Partition function of an Ising antiferromagnet on a 4×4 cylinder

Spins σ = ±1 on sites a to p have H = −ΣJσσ′ over 28 bonds.
J = −1: ab, ae, am, bc, bf, bn, cd, cg, co, dh, dp, ef, ei, fg, fj, gh, gk, hl, ij, im, jk, jn, kl, ko, lp, mn, no, op
Bound ln Z at kT = 2.

Bounds are rounded outwards (lower ones down, upper ones up), and the gaps between them come from the printed numbers.

As a trial state, keep only the tree am, bn, co, dh, dp, ei, fj, gk, ij, im, jk, jn, ko, lp, op. Correlations multiply along it, with t = tanh(1/2) = 0.4621, so the other bonds' J⟨σσ⟩ are: ab via mijn, t⁵; ae via mi, t³; bc via njko, t⁵; bf via nj, t³; cd via op, t³; cg via ok, t³; ef via ij, t³; fg via jk, t³; gh via kopd, t⁵; hl via dp, t³; kl via op, t³; mn via ij, t³; no via jk, t³. Gibbs–Bogoliubov adds (10t³ + 3t⁵)/T to 16 ln 2 + 15 ln cosh(1/2), so ln Z ≥ 13.417. Retuning the tree's correlations gives 15.119, with jn moving most, to −0.99.

If a random tree contains each bond with probability ρ, then H is the mean of tree models with couplings J/ρ, and convexity bounds ln Z from above. With the two trees
ab, ae, bf, bn, cg, co, dh, dp, ei, fj, gk, hl, mn, no, op
am, bc, cd, dp, ef, fg, fj, gh, ij, im, jk, jn, kl, ko, lp
equally likely, ln Z ≤ 16 ln 2 + 13 ln cosh(1) + 2 ln cosh(1/2) ≤ 16.970. Over all 2,558,976 spanning trees, ρ is the effective resistance: about 0.47 on bf, bn, cg, co, fj, gk, jn, ko; 64/119 on bc, fg, jk, no; about 0.56 on ab, cd, ef, gh, ij, kl, mn, op; about 0.57 on ae, am, dh, dp, ei, hl, im, lp. The unrounded values give 16.869.

Any n sites can hold Σρ ≤ n − 1, and within that limit the best ρ evens out |J|/ρ. The densest part is the whole graph, with Σ|J| = 28 for 15 tree bonds. So ln Z ≤ 16 ln 2 + 15 ln cosh(14/15) ≤ 16.850, whatever the signs.

Splitting Z by the relative signs of some spins merges them into one, which feels the sum of their fields. Each line bounds one branch's ln Z with its own best ρ, after any constant ΣJσσ′/T among the merged spins.
b = g: field −a − 2c − 2f − h − k − n; 15 ln 2 + 14 ln cosh(1) ≤ 16.4702
b = −g: field −a + h + k − n; 15 ln 2 + 14 ln cosh(6/7) ≤ 15.0115
b = g = j: field −a − 2c − 3f − h − i − 2k − 2n; 14 ln 2 + ln cosh(3/2) + 4 ln cosh(9/8) + 8 ln cosh(1) ≤ 16.158
b = g = −j: field −a − 2c − f − h + i; 14 ln 2 + ln cosh(1) + 12 ln cosh(5/6) ≤ 13.897
b = −g = j: field −a − f + h − i − 2n; 14 ln 2 + ln cosh(1) + 5 ln cosh(9/10) + 7 ln cosh(11/14) ≤ 13.907
b = −g = −j: field −a + f + h + i + 2k; 14 ln 2 + ln cosh(1) + 12 ln cosh(5/6) ≤ 13.897
b = g = j = m: field −2a − 2c − 3f − h − 2i − 2k − 3n; 13 ln 2 + 2 ln cosh(3/2) + 6 ln cosh(7/6) + 4 ln cosh(1) ≤ 15.854
b = g = j = −m: field −2c − 3f − h − 2k − n; 13 ln 2 + ln cosh(3/2) + 8 ln cosh(1) + 3 ln cosh(1/2) ≤ 13.697
b = g = −j = m: field −2a − 2c − f − h − n; 13 ln 2 + 2 ln cosh(1) + 7 ln cosh(6/7) + 2 ln cosh(3/4) + ln cosh(1/2) ≤ 12.823
b = g = −j = −m: field −2c − f − h + 2i + n; 13 ln 2 + 2 ln cosh(1) + 7 ln cosh(6/7) + 2 ln cosh(3/4) + ln cosh(1/2) ≤ 12.823
b = −g = j = m: field −2a − f + h − 2i − 3n; 13 ln 2 + ln cosh(3/2) + 4 ln cosh(1) + 7 ln cosh(11/14) ≤ 13.571
b = −g = j = −m: field −f + h − n; 13 ln 2 + 8 ln cosh(3/4) + 4 ln cosh(1/2) ≤ 11.558
b = −g = −j = m: field −2a + f + h + 2k − n; 13 ln 2 + 2 ln cosh(1) + 7 ln cosh(6/7) + 2 ln cosh(3/4) + ln cosh(1/2) ≤ 12.823
b = −g = −j = −m: field f + h + 2i + 2k + n; 13 ln 2 + 2 ln cosh(1) + 7 ln cosh(6/7) + 2 ln cosh(3/4) + ln cosh(1/2) ≤ 12.823
The table sums Z over these branches and those of further splits, giving each its own retuned tree for the lower bound. The spins are picked greedily for the upper bound, in an untimed search. Gaps are relative to ln Z − 16 ln 2, which by enumeration is 4.545.
spins merged | ln Z ≥ | ln Z ≤ | gap | time
bg | 15.339 | 16.680 | 30% | 0.1 s
bgj | 15.372 | 16.431 | 23% | 0.3 s
bgjm | 15.447 | 16.208 | 17% | 0.5 s
bgjmo | 15.486 | 16.087 | 13% | 0.8 s
bgjmod | 15.562 | 15.864 | 6.6% | 1 s
bgjmode | 15.600 | 15.750 | 3.3% | 2 s
bgjmodel | 15.635 | 15.636 | 0.022% | 0.5 s

Of 16 rings of 4 bonds, none is frustrated. Enumeration gives the levels −28 (×2), −22 (×16), −20 (×38), −18 (×32), … and ln Z = 15.635. Bethe's choice ρ = 1 gives 14.454, which the bounds already show to be too low. At other temperatures, without branching, ln Z is bounded as follows.
T | tree ≥ | exact | reweighted ≤
8 | 11.20 | 11.31 | 11.50
4 | 11.60 | 12.03 | 12.67
1 | 28.71 | 28.72 | 29.05
1/2 | 56.69 | 56.69 | 56.71